Boundary terms in a cluster bound for the Hubbard model with exchange on a chain with triangles and four sites per cell at n = 1

Spin-½ electrons move on an infinite one-dimensional lattice with sites A, B, C and D in each cell. Each cell's bonds, with the far end's cell offset in brackets, are of five types:
  α: A–B
  β: A–C, A–D
  γ: C–D
  δ: C–C(1), D–D(1)
  ζ: D–C(1)
Coordination numbers are 3 for A, 1 for B, and 5 for C and D.

  H = Σ_bonds [−t T_ij + J S_i·S_j] + Σ_sites U d_i,

with T_ij = Σ_σ (c†_iσ c_jσ + h.c.), n_i = n_i↑ + n_i↓, d_i = n_i↑ n_i↓ and S_i the spin at i. Here t = 1, J = 0.4 and U = 4. There is n = 1 electron per site, and e is the ground-state energy per site.

Take the cluster A0 B0 C0 D0 C1 D1, with sites numbered 1 to 6 in that order. Sites are named by position, so B1 is site B of cell 1. Which equalities between the means of equivalent operators raise its lower bound on e most, starting from equal weights?

Bounds are rounded outwards (lower ones down, upper ones up). Gaps and percentages come from the printed numbers.

Averaging a ground state over the lattice's symmetries keeps its energy and gives equivalent terms equal means. The equivalent sites are C ~ D. So if a cluster operator h has the same total coefficient, for each type of term, as one cell of H − μ Σ n_i, then 4e − 4μ = ⟨h⟩, which is at least the lowest level λ of h over all sectors of particle number and Sᶻ. Each bound has its own best μ, and a cluster's means refer to a mixture of the lowest states of h with the right density. The cluster has the bonds α 12, β 13 14, γ 34 56, δ 35 46, ζ 45. Equal weights give
  h = −(T_12 + T_13 + T_14 + T_35 + T_45 + T_46) − 0.5(T_34 + T_56) + 4(d_1 + d_2) + 2(d_3 + d_4 + d_5 + d_6) + 0.4(S_1·S_2 + S_1·S_3 + S_1·S_4 + S_3·S_5 + S_4·S_5 + S_4·S_6) + 0.2(S_3·S_4 + S_5·S_6) − μ[(n_1 + n_2) + 0.5(n_3 + n_4 + n_5 + n_6)],
and e ≥ −1.2375 at μ ≈ 2.63. The largest sector has 400 states. Some of the means that should agree are (uncertified)
  d_3 0.166, d_4 0.133, d_5 0.117, d_6 0.162;
  T_13 0.654, T_14 0.482;
  S_1·S_3 −0.140, S_1·S_4 −0.074;
  T_34 0.067, T_56 0.091;
  T_35 1.422, T_46 1.555;
  S_3·S_5 −0.397, S_4·S_6 −0.444;
  n_3 1.046, n_4 0.947, n_5 0.947, n_6 1.061.

Upper bounds come from trial states. Uncorrelated sites, filled at random so as to minimize just the on-site terms, have energy 0. A Hartree–Fock state in a doubled cell (local spins up to 0.44, hardly any net spin) gives e ≤ −0.7220. Matrix-product states of bond dimension 16, 40 and 100 give e ≤ −0.7611, −0.8173 and −0.8389. A gap is the distance from a lower bound to −0.8389, relative to the energy 0.8389 gained over the uncorrelated sites.

If operators F and G are equivalent in the lattice, a multiple of F − G may be added to h, and the best one forces ⟨F⟩ = ⟨G⟩. We write X_ij = Σ_σ (c†_iσ c_jσ + h.c.) n_i,−σ and Y_ij = Σ_σ (c†_iσ c_jσ + h.c.)(n_i,−σ − n_j,−σ)². For the five types of operator whose means disagree most, among simple ones on up to three orbitals, imposing just the most violated relation gives
  n_2 T_13 − n_2 T_14, with mean 0.196: e ≥ −1.2352;
  T_13 − T_14, with mean 0.172: e ≥ −1.2354;
  Y_13 − Y_14, with mean 0.171: e ≥ −1.2347;
  Y_46 − Y_35, with mean 0.161: e ≥ −1.2343;
  n_1 T_24 − n_1 T_23, with mean 0.145: e ≥ −1.2355.
Each step below makes such trials and keeps the best, reoptimizing all coefficients. An arrow is a translation, and ~ another symmetry.
step | F | G | their sites | ⟨F⟩, ⟨G⟩ before | both after | lower bound | its rise as a share of the starting gap
1 | Y_46 | Y_35 | D0 D1 ~ C0 C1 | 1.413, 1.252 | 1.348 | −1.2343 | 0.8%
2 | n_6 | n_5 | D1 ~ C1 | 1.056, 0.946 | 0.997 | −1.2302 | 1.0%
3 | X_56 | X_34 | C1 D1 → C0 D0 | 0.118, 0.015 | 0.062 | −1.2273 | 0.7%
4 | X_43 | X_65 | D0 C0 → D1 C1 | 0.124, 0.004 | 0.074 | −1.2212 | 1.5%
5 | T_56 | T_34 | C1 D1 → C0 D0 | 0.053, −0.023 | 0.017 | −1.2122 | 2.3%
6 | n_3 T_14 | n_4 T_13 | C0 A0 D0 ~ D0 A0 C0 | 0.604, 0.423 | 0.510 | −1.2106 | 0.4%
7 | Y_13 | Y_14 | A0 C0 ~ A0 D0 | 0.373, 0.329 | 0.349 | −1.2098 | 0.2%
8 | T_14 | T_13 | A0 D0 ~ A0 C0 | 0.529, 0.498 | 0.511 | −1.2088 | 0.3%
9 | d_5 | d_6 | C1 ~ D1 | 0.160, 0.132 | 0.150 | −1.2034 | 1.4%

At step 9 the largest mismatch, 0.032 between X_32 and X_42, would have gained 0.0004, against 0.0054 for the one kept. Steps 1, 3, 4, 6 and 7 bring in operators that h did not contain. Rounded to three decimals, the final certificate, at μ = 2.682, adds to h
  0.526(Y_46 − Y_35) + 1.086(n_6 − n_5) − 0.002(X_56 − X_34) + 0.925(X_43 − X_65) + 0.545(T_56 − T_34) + 0.029(n_3 T_14 − n_4 T_13) + 0.297(Y_13 − Y_14) + 0.323(T_14 − T_13) + 1.387(d_5 − d_6).
With 0, 1, 2, … electrons the lowest levels are about 0.00, −4.70, −9.12, −12.16, −14.55, −15.542, −15.541, −15.541, −14.69, −13.17, −11.44, −8.61, −5.46. The proved minimum gives e ≥ [−15.5421 + 2.682 × 4]/4 ≥ −1.2036. A separate certificate, not shown, has less rounded coefficients, and its own minimum over all particle numbers gives −1.2034.

Optimizing the weights of H's terms imposes 12 relations and gives −1.2131. Whole families, with P_ij = c†_i↑ c†_i↓ c_j↓ c_j↑ + h.c., S_ij = ½ c†_i σ c_j + h.c. (σ being the Pauli matrices) and R_kij = c†_k↑ c†_k↓ (c_i↓ c_j↑ + c_j↓ c_i↑) + h.c., add to that:
family | more relations | lower bound | share of that gap closed
+ X_ij | 11 | −1.1983 | 4.0%
+ S_k·S_ij | 11 | −1.2105 | 0.7%
+ d_k S_i·S_j | 11 | −1.2112 | 0.5%
+ P_ij | 4 | −1.2116 | 0.4%
+ R_kij | 11 | −1.2118 | 0.3%
+ n_i d_j | 11 | −1.2121 | 0.3%
+ Y_ij | 4 | −1.2121 | 0.3%
+ d_k T_ij | 11 | −1.2121 | 0.3%
+ n_i n_j | 4 | −1.2121 | 0.3%
+ n_k T_ij | 11 | −1.2123 | 0.2%
+ n_k S_i·S_j | 11 | −1.2126 | 0.1%
+ n_k n_i n_j | 3 | −1.2128 | 0.1%
+ S_i·S_j | 1 | −1.2129 | 0.1%
+ the families on up to two orbitals together | 40 | −1.1948 | 4.9%
+ the families on up to three orbitals together | 109 | −1.1892 | 6.4%
The first eight families' largest mismatches at the optimized weights are X_56 0.103 against X_65 −0.009; S_5·S_34 −0.181 against S_4·S_56 −0.219; d_3 S_1·S_2 −0.073 against d_4 S_1·S_2 −0.077; P_13 0.031 against P_14 0.026; R_534 0.208 against R_456 0.194; n_4 d_3 0.140 against n_6 d_5 0.133; Y_13 0.359 against Y_14 0.330; d_6 T_45 0.080 against d_3 T_45 0.068.
The families T_ij and d_i d_j, with five relations in all, gain next to nothing alone and have no row. The last row took 33 s from a warm start, and the nine chosen relations reach 71% of its gain over their starting point.

The gap 0.3503 of the best bound splits among the terms of H by the difference of their uncertified means:
term | coefficient per site | mean in the bound | in the best trial state | part of the gap
d_i on B | 1 | 0.0688 | 0.0626 | −0.006
d_i on C and D | 2 | 0.1575 | 0.1236 | −0.068
T_ij on α bonds | −0.25 | 1.2702 | 1.1796 | 0.023
T_ij on β bonds | −0.5 | 0.4838 | 0.5537 | −0.035
S_i·S_j on β bonds | 0.2 | −0.0978 | −0.1413 | −0.009
T_ij on γ bonds | −0.25 | 0.0242 | 0.2187 | −0.049
T_ij on δ bonds | −0.5 | 1.5608 | 0.6825 | 0.439
S_i·S_j on δ bonds | 0.2 | −0.3942 | −0.1983 | 0.039
T_ij on ζ bonds | −0.25 | 0.6454 | 0.5820 | 0.016
Four smaller terms, not listed, make up −0.0002.

Result: −1.1892 ≤ e ≤ −0.8389, a gap of 42%. The lower bound comes from adding the families on up to three orbitals together, by a separate certificate that is not shown. The best mean-field energy found, −0.7220, is too high by 0.1169 to 0.4672.